Saturation field of competing exchange on a six-coordinated hexagonal net, J = (1, −2, 0.6)

Spins 1/2 sit on an infinite six-coordinated hexagonal net. Its 3D cell has six sites (A1 to A6), and A6(1,1,0) is A6 shifted by (1,1,0) cells. Each cell's 18 bonds form three symmetry classes:
class 1, J₁ = 1: A1–A4, A1–A6(1,1,0), A2–A3, A2–A6(0,1,0), A3–A5(−1,0,1), A4–A5 (making chains)
class 2, J₂ = −2: A1–A2, A1–A5(0,1,0), A2–A5(0,1,1), A3–A4(0,0,1), A3–A6, A4–A6 (making chains)
class 3, J₃ = 0.6: A1–A1(1,1,0), A2–A2(0,1,0), A3–A3(1,1,0), A4–A4(0,1,0), A5–A5(1,0,0), A6–A6(1,0,0) (making chains)
H = Σ J Sᵢ·Sⱼ − h Σ Sᶻᵢ counts each bond once, with ħ = 1. Bound h*, the least h at which the fully polarized state is a ground state.

Bounds are rounded outwards (lower ones down, upper ones up). Gaps and percentages come from the printed bounds.

Let p₁, p₂, p₃ average the singlet projector Π = 1/4 − S·S by class, and n average ν = 1/2 − Sᶻ. A cell's energy exceeds the polarized state's by −6p₁ + 12p₂ − 3.6 p₃ + 6hn. Since 0 ≤ Πᵢⱼ ≤ νᵢ + νⱼ, and the antiferromagnetic couplings sum to 3.2 at A1, h* ≤ 3.2.

Give a magnon, or one flipped spin, the amplitudes u = 1, 1, 1, 1, −1, 1 on A1, A2, A3, A4, A5, A6, changing sign with each step along the second axis. A bond's Π is then (Δu)²/2, and by class Σ(Δu)² is 4 × 2² = 16, 0 and 4 × 2² = 16. So h* ≥ (16 + 0.6 × 16)/(2 × 6) = 32/15 > 2.133.

Each of these optimized states lies below the polarized one for h under its entry, by interval arithmetic.
state | h* ≥
one magnon, with Bloch phases (1°, 126°, 0°) per cell | 2.241
18 unentangled spins, repeated by (1,3,0) (1,0,0) (0,0,1), with n = 0.06 | 2.093
one 16-site and one 8-site cluster, repeated by (2,0,0) (1,2,0) (0,0,1), with n = 0.07 | 2.070
one 16-site and one 8-site cluster joined by six 4-site gates, repeated by (2,0,0) (1,2,0) (0,0,1), with n = 0.07 | 2.072
A search for compact bound states of two, three or four magnons found none that beats one magnon.

Spread the coefficients of −6p₁ + 12p₂ − 3.6 p₃ + 6hn over a cluster to make an operator W, perhaps with added terms whose weights cancel over equivalent places. If W ≥ 0, then summing its symmetry copies shows that no state lies below the polarized one, so h* ≤ h. Here are six of 50 clusters tried with tuned weights, each the best trade-off of bound and simplicity in its size range, except V, picked as a weaker contrast:
I, a square with two of its 16 neighbours: A1, A4, A6, A1(−1,−1,0), A3, A3(0,0,−1)
II, A1 with four of its six neighbours and two further sites: A1, A4, A6(1,1,0), A2, A5(0,1,0), A4(0,1,0), A6(0,1,0)
III, a pentagon with five of its 18 neighbours: A1, A2, A2(0,−1,0), A6, A4, A1(−1,−1,0), A3, A6(1,1,0), A6(0,1,0), A4(0,1,0)
IV, a pentagon with seven of its 18 neighbours: A1, A2, A2(0,−1,0), A6, A4, A1(−1,−1,0), A3, A6(1,1,0), A6(0,1,0), A1(0,−1,0), A6(1,0,0), A5
V, a class-3 bond with eight of its ten neighbours and two further sites: A1, A1(1,1,0), A4(1,1,0), A6(1,1,0), A5(0,1,0), A2(1,1,0), A2, A5(1,2,0), A4, A6(2,2,0), A4(0,1,0), A6(1,2,0)
VI, a class-1 bond with eight of its ten neighbours and four further sites: A1, A4, A6, A5(0,1,0), A4(0,1,0), A1(−1,−1,0), A5, A6(1,1,0), A2, A3(0,0,−1), A5(−1,0,0), A6(0,1,0), A2(0,−1,0), A3(1,1,−1)
The table has the best h at which a search by Newton's method certified each, to 0.001, with the number of free weights in brackets.
cluster | sites | equal weights | tuned weights | added pair terms | added three-site terms | gap relative to 2.241 | seconds
I | 6 | 5.343 | 2.459 (3) | 2.459 (7) | 2.459 (8) | 9.7% | 1
II | 7 | 3.113 | 2.459 (5) | 2.418 (13) | 2.409 (25) | 7.5% | 2
III | 10 | 3.180 | 2.440 (20) | 2.297 (80) | not run | 2.5% | 3
IV | 12 | 3.173 | 2.436 (25) | not run | not run | 8.7% | 3
V | 12 | 3.586 | 2.459 (10) | 2.276 (42) | not run | 1.6% | 9
VI | 14 | 2.771 | 2.459 (14) | 2.297 (66) | not run | 2.5% | 28

At h = 2.46, number the sites of I from 1 to 6 and share out these weights evenly:
Π, class 1, total −6: −6 over 1–2, 3–4
Π, class 2, total 12: 12 over 2–3; 0 over 2–6, 3–5
Π, class 3, total −3.6: −3.6 over 1–4
ν, total 14.76: 10.561 over 1, 4; 4.195 over 2, 3; 0.004 over 5, 6
With 1 to 6 flipped spins, W's lowest levels are 0.0019, 0.0039, 0.0059, 0.44, 4.3, 15. Interval Cholesky factorization proves W ≥ 0.0018 outside the polarized state, where it vanishes, so h* ≤ 2.46. The table's 2.459 comes from a separate certificate at that h, with the weights tuned to seven decimals.

The best upper bound is the table's entry for V with added pair terms, whose certificate isn't printed. So 2.241 ≤ h* ≤ 2.276. Cluster V closes 96% of the distance from 3.2 to 2.241. No state tried beats the single magnon's 2.241, but the bounds leave room for one.